Heat-bath dynamics of the Blume–Emery–Griffiths chain

Each site of an infinite chain has a spin +, 0 or −. A configuration's weight has a factor 4 for each bond ++ or −− and 4 for each spin 0. At rate 1 each site is redrawn given all the others. Bound the generator's gap Δ in equilibrium.

All bounds are rounded outwards (lower ones down, upper ones up). The percentage width comes from the printed bounds, as does the percentage after “at least”, which is rounded down.

Minus the generator is H = Σhᵢ, with projectors hᵢ = 1 − (conditional average over site i). In each context, with a dot for that site, the odds of +:0:− are
16:4:1 in +·+
4:4:1 in +·0 0·+
1:1:1 in +·− −·+
1:4:1 in 0·0
1:4:4 in 0·− −·0
1:4:16 in −·−

Path coupling gives Δ ≥ κ if a one-site difference between two copies always heals faster, by κ, than it spreads. The difference heals at rate 1, and spreads at the total variation by which it shifts a neighbour's law. When the site beyond is +, 0, −, that is:
difference | either side | worst total
+/0 | 20/63, 5/18, 2/9 | 40/63
+/− | 3/7, 1/3, 3/7 | 6/7
0/− | 2/9, 5/18, 20/63 | 40/63
So κ = 1 − 6/7 = 1/7.

H² is H plus anticommutators, and only nearby ones can be negative. They obey {hᵢ,hⱼ} ≥ −c(hᵢ + hⱼ), with c the largest canonical correlation below 1 between the two sites, given the rest. The leading cases, one for each nonzero value:
context | joint weights | c²
+··+ | [[16,4,1], [4,4,1], [1,1,1]] | 3969x² − 652x + 16 = 0, x = 0.134
+··0 | [[16,16,4], [4,16,4], [1,4,4]] | 3402x² − 543x + 16 = 0, x = 0.121
+··− | [[16,16,16], [4,16,16], [1,4,16]] | 3969x² − 625x + 16 = 0, x = 0.125
0··0 | [[4,4,1], [4,16,4], [1,4,4]] | (81x − 4)(9x − 1) = 0, x = 1/9
So c ≤ 0.367: H² ≥ (1 − 2c)H gives Δ ≥ 0.266.

The transfer matrix on +, 0, − is [[4,4,1], [1,4,1], [1,4,4]]. From (x − 3)(x² − 9x + 12) = 0 its top eigenvalue is (9 + √33)/2, with left vector (1, 2.372, 1) and right (1, 0.5931, 1). Unrounded, these give P(++) = 0.15926, P(+0) = 0.09445, P(+−) = 0.03981, P(0+) = 0.09445, P(00) = 0.22406, P(0−) = 0.09445, P(−+) = 0.03981, P(−0) = 0.09445, P(−−) = 0.15926.

Upper bounds. A test function Σₓe^(ikx)uₓ gives Δ ≤ f/S, its Dirichlet form over its variance, per site. Below, [w] is 1 where the string w occurs and 0 elsewhere. For u = spin at k = 0, f sums probability × rate × |change|² over one direction of each move that contributes: +(0→+)+ 0.02160 × 16/21 × 1; +(0→+)0 0.05125 × 4/9 × 1; +(0→+)− 0.02160 × 1/3 × 1; +(−→+)+ 0.005400 × 16/21 × 4; +(−→+)0 0.01281 × 4/9 × 4; +(−→+)− 0.02160 × 1/3 × 4; +(−→0)+ 0.005400 × 4/21 × 1; +(−→0)0 0.01281 × 4/9 × 1; +(−→0)− 0.02160 × 1/3 × 1; 0(0→+)+ 0.05125 × 4/9 × 1; 0(0→+)0 0.1216 × 1/6 × 1; 0(0→+)− 0.05125 × 1/9 × 1; 0(−→+)+ 0.01281 × 4/9 × 4; 0(−→+)0 0.03039 × 1/6 × 4; 0(−→+)− 0.05125 × 1/9 × 4; 0(−→0)+ 0.01281 × 4/9 × 1; 0(−→0)0 0.03039 × 2/3 × 1; 0(−→0)− 0.05125 × 4/9 × 1; −(0→+)+ 0.02160 × 1/3 × 1; −(0→+)0 0.05125 × 1/9 × 1; −(0→+)− 0.02160 × 1/21 × 1; −(−→+)+ 0.02160 × 1/3 × 4; −(−→+)0 0.05125 × 1/9 × 4; −(−→+)− 0.08641 × 1/21 × 4; −(−→0)+ 0.02160 × 1/3 × 1; −(−→0)0 0.05125 × 4/9 × 1; −(−→0)− 0.08641 × 4/21 × 1. S is the Fourier sum of the covariances at all distances, and both come from unrounded values. The best few distinct bounds from each length of string, with k the best multiple of π/2 or π/3 for each u:
u | mean | covariance at distance 0, 1, … | k | S | f | Δ ≤
spin | 0 | 0.587, 0.239, 0.0972 | 0 | 1.393 | 0.4201 | 0.302
[+] | 0.294 | 0.207, 0.0731, 0.0273 | 0 | 0.4431 | 0.1596 | 0.361
[0] | 0.413 | 0.242, 0.0535, 0.0118 | 0 | 0.3798 | 0.2182 | 0.575
[+] − [0] | −0.119 | 0.692, 0.180, 0.0509 | 0 | 1.203 | 0.5959 | 0.496
[++] | 0.159 | 0.134, 0.0610, 0.0215 | 0 | 0.325 | 0.168 | 0.517
[00] | 0.224 | 0.174, 0.0714, 0.0158 | 0 | 0.35703 | 0.27597 | 0.773
[+++] | 0.0864 | 0.0789, 0.0394, 0.0180 | 0 | 0.214 | 0.146 | 0.683
[000] | 0.122 | 0.107, 0.0512, 0.0210 | 0 | 0.26308 | 0.25809 | 0.982
Optimizing u on 2, 3, 4, 5 sites (6, 18, 54, 162 parameters, 0.1 s) gives Δ ≤ 0.3017, 0.3015, 0.3015, 0.3015 at k = 0.

Lower bounds. Let εₘ be the least nonzero level of m consecutive terms with the worst fixed boundary. Terms more than 1 apart commute, so their products are ≥ 0, and ‖h‖ ≤ 1. Squaring the block and adding its translates, as Knabe did, then gives Δ ≥ (mεₘ − 1)/(m − 1). Gosset and Mozgunov's weights j(m + 1 − j) on the terms give (35/32)(ε₅ − 1/7) at m = 5. A semidefinite program also finds a γ for which H² − γH splits into positive m-term pieces and positive distant products, so Δ ≥ γ.
m | largest matrix | εₘ ≥ | that boundary | Knabe | Gosset–Mozgunov | unknowns in the program | γ | seconds
2 | 9 | 0.6336 | +…+ | 0.2672 | 0.2672 | 27 | 0.2938 | 0.04
3 | 27 | 0.4928 | +…+ | 0.2392 | 0.267 | 324 | 0.2983 | 0.1
4 | 81 | 0.4261 | +…+ | 0.2348 | 0.269 | – | not run | 0.03
5 | 243 | 0.3893 | +…+ | 0.236 | 0.269 | – | not run | 0.2

So 0.2983 ≤ Δ ≤ 0.3015, a width of 1.1% of the upper bound. The level ε₅ exceeds Δ by at least 29%.